Moment hierarchy for the mixed-field Ising antiferromagnet on the checkerboard lattice, J = (1, 0.8), g = 6, h = 0.6

Spins 1/2 with Pauli matrices X, Y, Z sit on the infinite checkerboard lattice (a square lattice with both diagonals in every other square). Its 2D cell has two sites (A1, A2), and A2(1,0) is A2 shifted by (1,0) cells. Each cell's six bonds form two symmetry classes:
class 1, J₁ = 1: A1–A2, A1–A2(1,0), A1–A2(0,1), A1–A2(1,1) (making a connected net)
class 2, J₂ = 0.8: A1–A1(0,1), A2–A2(1,0) (making chains)
H = Σ J ZᵢZⱼ − h Σ Xᵢ − g Σ Zᵢ counts each bond once, with g = 6 and h = 0.6. Bound the ground-state energy per site, e.

Bounds and proved ranges are rounded outwards (lower ends down, upper ends up). Gaps and percentages come from the printed numbers.

Let z₁, z₂ be the means of ⟨ZZ⟩ over each class, x that of ⟨X⟩ over the sites and m that of ⟨Z⟩ over the sites. Then e = 2z₁ + 0.8 z₂ − 0.6 x − 6m. Squares give a first bound. Products are symmetrized, so that anticommuting strings cancel, and a string outside H is bounded by ±1.
Call A1 site 0 and A2, A2(1,0), A2(0,1), A2(1,1), A1(0,1), A1(0,−1) sites 1 to 6, with T₁ = Z₀Z₁+Z₀Z₂+Z₀Z₃+Z₀Z₄, T₂ = Z₀Z₅+Z₀Z₆, T₃ = X₀ and T₄ = Z₀. For V = −0.68 − 0.16 T₁ − 0.11 T₂ + 0.23 T₃ + T₄,
  0 ≤ V² = 0.4624 + 0.2176 T₁ + 0.1496 T₂ − 0.3128 T₃ − 1.36 T₄ + 0.0256 T₁² + 0.0352 T₁T₂ − 0.0736 T₁T₃ − 0.32 T₁T₄ + 0.0121 T₂² − 0.0506 T₂T₃ − 0.22 T₂T₄ + 0.0529 T₃² + 0.46 T₃T₄ + T₄².
On average T₁ = 4z₁, T₂ = 2z₂, T₃ = x, T₄ = m, T₁² ≤ 12 + 4z₂, T₁T₂ ≤ 4 + 4z₁, T₁T₃ = 0, T₁T₄ = 4m, T₂² ≤ 4, T₂T₃ = 0, T₂T₄ = 2m, T₃² = 1, T₃T₄ = 0 and T₄² = 1, so 1.0112 z₁ + 0.4016 z₂ − 0.3128 x − 3.08 m ≥ −2.0117.
Multiplying by 150/77 gives e ≥ −3.9189 + R, with the remainder R = 0.03013 z₁ + 0.01767 z₂ + 0.00936 x (rounded away from zero). Since z₁ ≥ −1, z₂ ≥ −1 and x ≥ −1, R ≥ −0.05716. So e ≥ −3.9761.

Any state bounds e from above. These repeat a unit along the given cell vectors, perhaps with commuting or disjoint gates on top, so that interval arithmetic can evaluate them on the infinite lattice.
optimized unit | repeated by | e ≤
two unentangled spins | (1,0) (0,1) | −3.3967
two spins with 6 commuting gates exp(−iθSᶻSᶻ), one a bond, in local axes | (1,0) (0,1) | −3.4149
one 16-site cluster | (2,−2) (1,3) | −3.4124
one 16-site cluster joined by three 4-site gates | (2,2) (2,−2) | −3.4200

The matrix ⟨P†Q⟩ over any list of operators is positive semidefinite in every state. A ground state averaged over symmetries keeps its energy, so entries can be equated under translations and 8 point operations, and many vanish or coincide by spin symmetries and time reversal. Optimizing over the remaining entries, or moments, is a semidefinite program, whose dual certificate is verified in interval arithmetic. The list is centred on A1, with 1 included, and reach is the sum of an operator's sites' distances from the centre, in bonds. For example, with A1, A2, A1(0,1), A2(1,0) as sites 0 to 3, the matrix's real part includes
P \ Q | Z₀ | Z₁ | Z₂ | Z₃ | iY₀
Z₀ | 1 | z₁ | z₂ | z₁ | x
Z₁ | z₁ | 1 | ⟨Z₁Z₂⟩ | z₂ | 0
Z₂ | z₂ | ⟨Z₁Z₂⟩ | 1 | ⟨Z₁Z₂⟩ | 0
Z₃ | z₁ | z₂ | ⟨Z₁Z₂⟩ | 1 | 0
iY₀ | x | 0 | 0 | 0 | 1

rung | operators added (how many) | moments | e ≥ | relative gap to −3.4200 | uncertified z₁, z₂, x, m | seconds
1 | X, Y, Z to reach 1 (21); H's own bond strings to reach 1 (6) | 39 | −3.4293 | 0.27% | 0.63, 0.63, 0.54, 0.81 | <0.1
2 | X, Y, Z to reach 3 (141); H's own bond strings to reach 3 (30) | 348 | −3.4278 | 0.23% | 0.64, 0.64, 0.53, 0.82 | 0.5
3 | other Pauli strings on bonds to reach 2 (96) | 1298 | −3.4205 | 0.015% | 0.67, 0.67, 0.52, 0.83 | 2
4 | other Pauli strings on bonds to reach 3 (240) | 2652 | −3.4204 | 0.012% | 0.67, 0.68, 0.52, 0.83 | 13

Starting from rung 3's −3.4205, each group of operators is either dropped or extended by one shell, and the extensions' gains were used to choose rung 4:
operators | e ≥ if dropped | next reach (how many) | moments | e ≥ if extended
X, Y, Z | −3.4222 | 4 (237) | 1803 | −3.4205
H's own bond strings | −3.4206 | 4 (52) | 1433 | −3.4205
other Pauli strings on bonds | −3.4278 | 3 (240) | 2652 | −3.4204

Rung 4 raises the −3.9761 worked out above to −3.4204, with a separate certificate that isn't printed. So −3.4204 ≤ e ≤ −3.4200. Diagonalizing 16 sites with periods (2,2) (2,−2) gives an uncertified −3.4204. Minimizing and maximizing a mean under rung 3 and e ≤ −3.4200 bounds it too.
symmetry-averaged mean | rung 4, uncertified | best trial state | proved range
z₁ | 0.673 | 0.677 | 0.648 to 0.696
z₂ | 0.675 | 0.679 | 0.650 to 0.698
x | 0.520 | 0.519 | not run
m | 0.832 | 0.834 | 0.819 to 0.845
ZZ on A1–A1(1,0) (2 steps) | 0.697 | not run | 0.674 to 0.719
ZZ on A1–A1(1,1) (2 steps) | 0.695 | not run | 0.672 to 0.717
ZZ on A1–A1(2,0) (3 steps) | 0.692 | not run | 0.665 to 0.718
ZZ on A1–A2(−1,−1) (3 steps) | 0.692 | not run | not run
ZZ on A1–A1(2,2) (4 steps) | 0.693 | not run | not run

At other values of g, rung 3 and a state with commuting gates, its repeating unit and angles chosen afresh for each row, give these bounds, beside the rung's uncertified means:
g | e ≥ | e ≤ | relative gap | z₁ | z₂ | x | m | ZZ on A1–A1(1,0)
0 | −1.2783 | −1.2766 | 0.13% | −0.92 | 0.91 | 0.27 | 0.00 | 0.92
2 | −1.3872 | −1.3663 | 1.5% | −0.50 | 0.40 | 0.53 | 0.19 | 0.52
4 | −2.1333 | −2.0985 | 1.7% | 0.04 | 0.09 | 0.49 | 0.50 | 0.36
8 | −5.2722 | −5.2721 | 0.0019% | 0.95 | 0.95 | 0.23 | 0.97 | 0.95
10 | −7.2406 | −7.2405 | 0.0014% | 0.98 | 0.98 | 0.13 | 0.99 | 0.98
14 | −11.2214 | −11.2213 | 0.00089% | 0.99 | 0.99 | 0.07 | 1.00 | 0.99